Pairing of 24 active nucleons in orbits of a spherical Nilsson potential: quasi-spin bounds

Above a frozen core, the model keeps four levels (0i11/2, 1g9/2, 0k17/2, 1g7/2) at ε = 0, 1.1, 5.1, 5.4 MeV, with room for 6, 5, 9, 4 time-reversed pairs. Of the 24 nucleons, one in 0k17/2 and one in 1g7/2 stay unpaired (seniority 2), and their fixed energy 10.5 is left out. With p_j pairs in level j, and S₊ = Σ S_j₊ creating a pair in any state,
H = 2.2 p₂ + 10.2 p₃ + 10.8 p₄ − G S₊S₋, G = 0.6 MeV.
Bound the lowest energy E in this sector.

Bounds are rounded outwards (lower ones down, upper ones up), and the terms that go into them to the safe side. Gaps come from the printed numbers, unless stated otherwise.

Blocking leaves Ω = 6, 5, 8, 3 places for 11 pairs. The levels are quasi-spins 3, 5/2, 4, 3/2, with S_j₊S_j₋ = p_j(Ω_j − p_j + 1). The Fermi sea p = (6, 5, 0, 0) gives E ≤ 11 − 0.6·(6·1 + 5·1) = 4.4. The total quasi-spin is ≤ 11, so its Casimir gives S₊S₋ ≤ 11·12 = 132 and E ≥ 11 − 0.6·132 = −68.2. The state φ that attains 132 fills each level to 1/2, and has energy (1/2)·125 − 79.2 ≤ −16.7.

Pair vibrations (RPA). Close the lowest two levels, with eleven pairs and energy 11. Let b = S_j₋/√Ω_j above and S_j₊/√Ω_j below. Then b†b is at most the number of excitations and [b, b†] ≤ 1, so Bogoliubov's sum of squares for true bosons, if stable, still bounds H from below. Give the bosons the coupling 0.2, and bound the other 0.4 of G by the Casimir. The modes solve
6/z + 5/(z − 2.2) + 8/(10.2 − z) + 3/(10.8 − z) = 1/0.2.
At z = 5.09 the left side is at most 1.17879 + 1.73011 + 1.56556 + 0.52540 < 1/0.2, so this chemical potential is stable, and the roots below that are ≤ 0.81 and 5.09. Their shifts from the closed levels give the zero-point energy, so E ≥ 11 − (0.81 − 0) − (5.09 − 2.2) − 0.4·132 ≥ −45.5.

Cauchy–Schwarz. With weights w = 0.28, 0.24, 0.34, 0.14 of sum 1, S₊S₋ ≤ Σ S_j₊S_j₋/w_j, so H ≥ Σ f_j(p_j) with convex f_j:
f₁ = −(0.6/0.28) p(7 − p), increments −12.9, −8.6, −4.3, 0, 4.3, 8.6
f₂ = 2.2 p − (0.6/0.24) p(6 − p), increments −10.3, −5.3, −0.3, 4.7, 9.7
f₃ = 10.2 p − (0.6/0.34) p(9 − p), increments −3.9, −0.4, 3.1, 6.7, 10.2, 13.7, 17.3, 20.8
f₄ = 10.8 p − (0.6/0.14) p(4 − p), increments −2.1, 6.5, 15.1
The 11 smallest increments end at 3.1 (next: 4.3) and give p = (4, 3, 3, 1), so E ≥ −25.72 − 15.9 − 1.17 − 2.06 ≥ −44.9.

Barta. No off-diagonal element of H is positive, so E is at least the least local energy Hψ/ψ of any ψ > 0. With the amplitude Π x_j^p_j on each placement of the 11 pairs, Hψ/ψ = Σ 2ε_j p_j − G[11 + (Σ p_j/x_j)(Σ (Ω_j − p_j) x_j)]. For x = 1, 1, 0.52, 0.52, the five lowest of the 148 fillings p and the highest are
(6, 5, 0, 0): 11 − 0.6·(11 + 11·5.72) ≥ −33.4
(0, 0, 8, 3): 114 − 0.6·(11 + 21.16·11) ≥ −32.3
(6, 4, 1, 0): 19 − 0.6·(11 + 11.93·6.2) ≥ −32.0
(6, 0, 5, 0): 51 − 0.6·(11 + 15.616·8.12) ≥ −31.7
(6, 4, 0, 1): 19.6 − 0.6·(11 + 11.93·6.2) ≥ −31.4
(0, 5, 3, 3): 74 − 0.6·(11 + 16.54·8.6) ≥ −18.0
So E ≥ −33.4.

Two-level pieces. Write H as a sum of three pieces, each with one step of the spectrum and a share of G, so that E is at least the sum of their minima. With q pairs above level k, a piece is tridiagonal in q, for two quasi-spins that Perron–Frobenius makes maximal.
k | piece | quasi-spins | q | lowest ≥
1 | 2.2 q − 0.108 S₊S₋ | 3, 8 | 5 to 11 | 1.14
2 | 8 q − 0.48 S₊S₋ | 11/2, 11/2 | 0 to 11 | −28.12
3 | 0.6 q − 0.012 S₊S₋ | 19/2, 3/2 | 0 to 3 | −1.27
Piece 1 has diagonal (3.872, 4.992, 6.544, 8.528, 10.944, 13.792, 17.072) and off-diagonal −0.108·(√396, √700, √864, √864, √700, √396). Shifted by −1.14, its pivots are 2.73, 2.16, 1.63, 1.19, 1.34, 6.58, 15 > 0.
Piece 3 has diagonal (−1.188, −0.636, −0.036, 0.612) and off-diagonal −0.012·(√297, 20, √297). Shifted by 1.27, its pivots are 0.0820, 0.112, 0.722, 1.8 > 0.
Summing all three, E ≥ −28.25.

The projected BCS state (S₁₊ + 0.85 S₂₊ + 0.45 S₃₊ + 0.43 S₄₊)¹¹|blocked⟩/11! has a squared norm of about 200, the t¹¹ coefficient of (1 + t)⁶ (1 + 0.7225 t)⁵ (1 + 0.2025 t)⁸ (1 + 0.1849 t)³. It has ⟨p⟩ ≈ 4.31, 3.22, 2.57, 0.903 and, from unrounded values, Σ 2ε_j⟨p_j⟩ ≤ 43.0589 and ⟨S₊S₋⟩ ≥ 115.9445, so E ≤ 43.0589 − 0.6·115.9445 ≤ −26.507. Barta's least and greatest local energies Hψ/ψ for a converged ψ > 0 (148 components, 20 ms) give −26.525 ≤ E ≤ −26.524, with ⟨p⟩ ≈ 4.32, 3.23, 2.56, 0.899. That upper bound is a gain of 30.924 MeV on the sea, of which this projected state misses 0.055%.

The column G = 0.6 gives the gap from each lower bound above to −26.524, as a share of that gain. The other two use their own gains, and retuned, unrounded bounds.
method | G = 0.15 | G = 0.6 | G = 2.4 | time
Casimir | 3864% | 135% | 20% | <1 ms
bosons | 11% | 61% | 11% | 70 ms
Cauchy–Schwarz | 425% | 59% | 30% | 40 ms
Barta | 578% | 22% | 0.87% | 20 ms
two-level pieces | 27% | 5.6% | 0.20% | 30 ms